Sum-rule bounds on the Van Vleck susceptibility of H₂CNF

H₂CNF has a symmetric H₂C–N unit in the yz plane, with z pointing from C to N, and F turned about z by τ from the +y side. It has C–H = 1.10 Å, C–N = 1.27 Å, N–F = 1.39 Å, ∠HCN = 119°, ∠CNF = 109° and τ = 0°. Ĥ is the Coulomb Hamiltonian of 8 electrons (16 more are frozen) in 8 orbitals: 1a″² 9a′² 10a′² 2a″² of Hartree–Fock (RHF) in aug-cc-pVDZ, and the 4 virtual combinations spanning their coupled response to a magnetic field along x. Its rounded integrals define a finite-basis problem, not the continuum one. Energies are in Eh, with totals counted from E(RHF) = −192.847 Eh. The Fock levels are 1a″ −0.692 (82% on F), 9a′ −0.603 (44% on F), 10a′ −0.497 (64% on N), 2a″ −0.464 (44% on N), v₁ 0.263, v₂ 0.316, v₃ 0.642 and v₄ 1.778. Percentages are uncertified weights of orbitals on sets of like atoms and, below, of vectors in excitations i → a of the RHF determinant (only the largest are listed).

ψ is the lowest of 900 ¹A′ states (in Cs). An excited state n, at ω above it, has strength s = |⟨n|L_x|ψ⟩|², with the electrons' angular momentum taken about the centre of nuclear charge. Bound ξ_xx = ½Σs/ω in atomic units, from the sums m_k = Σsωᵏ, which are expectation values in ψ, and a sharp floor under ω. Bounds are rounded outwards. Widths are taken from the printed bounds; other table entries, intermediate steps and diagnostics use unrounded values.

L_x takes ψ into 899 excited ¹A′ states, as 26% 1a″ → v₄, 21% 9a′ → v₂ and 19% 9a′ → v₃. The lowest (78% 2a″ → v₁) has ω ≥ Δ = 0.480. Both ψ and Δ come from an untimed diagonalization, and are then verified. The sums are m₀ = 21.4723, m₁ = 23.5987, m₂ = 33.6234 and m₃ = 57.0344. Putting every ω at Δ gives Unsöld's ξ_xx ≤ ½m₀/Δ = 10.736/0.480 ≈ 22.4. The mean is a₁ = m₁/m₀ = 1.0990, so by convexity ξ_xx ≥ 10.736/1.0990 ≈ 9.76. With the variance b₁² = m₂/m₀ − a₁² ≈ 0.3580, the worst case is a 2×2 matrix with elements a₁, b₁ and a* that has one level at Δ. That needs a* = 0.480 + 0.3580/(1.0990 − 0.480) ≈ 1.058, so ξ_xx ≤ 10.736/(1.0990 − 0.3580/1.058) ≈ 14.12. From m₃ the true element is a₂ ≈ 1.513, and 10.736/(1.0990 − 0.3580/1.513) ≈ 12.44 is a lower bound again. In general the sums through m_2k fix k Lanczos steps, and ξ_xx = ½m₀/(a₁ − b₁²/(a₂ − b₂²/…)). As the derivatives of 1/ω alternate in sign, this is too low when cut off after a_k (Gauss), and too high when closed by the a* that puts a pole at Δ (Radau):
k | a_k | b_k | a* | ξ_xx ≥ | ≤ | width/middle
1 | 1.099 | 0.5984 | 1.058 | 9.76 | 14.12 | 37%
2 | 1.513 | 0.2729 | 0.6437 | 12.44 | 12.74 | 2.4%
3 | 1.213 | 0.8188 | 1.658 | 12.595 | 12.675 | 0.63%
4 | 2.805 | 1.050 | 1.441 | 12.633 | 12.654 | 0.17%
5 | 2.928 | 0.9350 | 1.068 | 12.6413 | 12.6453 | 0.032%
6 | 2.594 | 1.512 | 1.977 | 12.6425 | 12.6440 | 0.012%

The 6 steps take 7 ms. At k = 2, Gauss puts the rounded strengths 14.25 at 0.673 and 7.23 at 1.939, and Radau 4.26 at 0.480, 10.59 at 0.799 and 6.62 at 1.977. The uncertified spectrum's main lines are 3.04 at 0.521 (77% 10a′ → v₂), 5.22 at 0.621 (94% 9a′ → v₂) and 3.95 at 0.805 (86% 10a′ → v₃). Radau's pole at Δ gives 35% of its bound, but the real level only 0.026% of ξ_xx. The upper side has 33% of the unrounded slack.

For comparison, coupled Hartree–Fock with all electrons and all of aug-cc-pVDZ gives ξ_xx = 20.7 (uncertified).

Changing C–N from 1.27 Å, with new orbitals:
C–N | Δ | m₀ | a₁ | b₁ | ξ_xx at k = 1 | at k = 6
1.10 Å | 0.498 | 20.71 | 1.128 | 0.590 | [9.18, 13.00] | [11.9791, 11.9807]
1.50 Å | 0.418 | 22.52 | 1.083 | 0.610 | [10.4, 16.1] | [13.4986, 13.5006]

So ξ_xx rises at each step from 1.10 Å to 1.50 Å.